How strongly is ⁴⁰Ca⁺–⁸⁴Kr bound?

Let ρ = r/(3.2 Å) > 0 be the scaled separation in ⁴⁰Ca⁺–⁸⁴Kr, and u = 1/ρ. At rotational quantum number J, in cm⁻¹,

H = −B d²/dρ² + BJ(J + 1)u² + V, B = 0.06081, V = −660u⁴ − 6840u⁶ + 9890u⁸ − 4600u¹⁰ + 990u¹².

B belongs to the reduced mass 27.07 daltons. V was fitted to counterpoise-corrected CCSD(T) energies in a diffuse triple-zeta basis from 2.8 to 7.3 Å (rms error 0.3% of the depth), so its coefficients are not the true long-range constants. The rounded numbers define H, whose continuum starts at 0.

Bound the lowest energy E at J = 0, and find the highest J at which H has a negative eigenvalue. All claims are about this model, not about experiment.

Bounds, including the tabulated min U and any figure marked "at least" or "at most", are rounded outwards (lower ones down, upper ones up). The percentages below come from the printed numbers.

V is lowest at u = 0.9744 (r = 3.284 Å), so E ≥ −1236.29. The harmonic quantum there is 70.95. For any W(u), H = B(−d/dρ + W)(d/dρ + W) + U at J = 0, with U = V − 0.06081(W² + u² dW/du), so E ≥ min U. The wall 990u¹² keeps U bounded below only if W has degree at most 6, with a top coefficient of at most 128 in size. With a constant and one power, the bounds and their slack (the distance to the best upper bound below, −1201.09043) are:

W | min U | slack/zero-point energy (35.2)
140 − 145u | −1229 | 79%
141 − 150u² | −1220 | 54%
141 − 154u³ | −1212 | 31%
140.6 − 158.6u⁴ | −1202.8 | 4.9%
99.2 − 115u⁵ | −1206.8 | 16%
61 − 71.9u⁶ | −1215 | 40%

The best of these has U ≈ −1202.114 + 2052.024u⁴ + 38.578u⁵ − 6840.000u⁶ + 8360.388u⁸ − 4600.000u¹⁰ + 990.000u¹², with minima −1202.11 at u = 0 and −1202.74 at u = 0.97. Each row below adds the power for which the search found the highest bound (the time is for its last solution alone):

added | W | min U | slack | time
u | 137.5094 + 12.53u − 168.76u⁴ | −1201.33 | 0.68% | 200 ms
u² | 100.75503 + 139.34006u − 115.92434u² − 142.97235u⁴ | −1201.0944 | 0.011% | 400 ms
u⁶ | −39.45378 + 616.80426u − 591.82464u² + 35.8809u⁴ − 40.2119u⁶ | −1201.09067 | 0.00068% | 200 ms

From above, ρ^613 exp(−594.2ρ) has ⟨uⁿ⟩ = 1188.4ⁿ(1226 − n)!/1226!. Its kinetic energy is 17.5269 and ⟨V⟩ = −585.5447 − 5743.9501 + 7887.0137 − 3495.1157 + 719.0422, so E ≤ −1201.027. With the same exponential, Ritz's method gives −1201.09024 with ρ^612 to ρ^615 and −1201.09043 with ρ^610 to ρ^619. The dissociation energy of ⁴⁰Ca⁺–⁸⁴Kr thus lies in [1201.09043, 1201.09067] cm⁻¹, at least 97.1% of the well's depth. The harmonic level, min V plus half the quantum or −1200.815, is too high by at least 0.27.

Rotation unbinds the pair once 0.06081J(J + 1) + U/u² ≥ 0 everywhere. With W = 0, V/u² ≥ −1401.681, which rules out J ≥ 152. With W = −19.97203u + 816.74617u² − 1448.94823u³ + 905.73287u⁴ − 348.56555u⁵ + 38.5782u⁶,

U/u² ≈ −23.0415 + 1884.5424u − 44479.9497u² + 145907.6083u³ − 225217.1610u⁴ + 194312.8051u⁵ − 105252.2816u⁶ + 45194.6111u⁷ − 16237.8804u⁸ + 1635.4280u⁹ + 899.4978u¹⁰ ≥ −1375.8539,

and 0.06081·150·151 = 1377.3465 rules out J ≥ 150. At J = 149, 60 powers of ρ give an energy of at most −13.2. So the last bound rotational level of ⁴⁰Ca⁺–⁸⁴Kr has J = 149.

Gaps and ratios use the printed bounds unless stated. Intermediate decimals and uncertified values are each rounded from full precision, but the harmonic level uses the printed min V and quantum. The final lower bound is that of the W with 5 adjustable terms.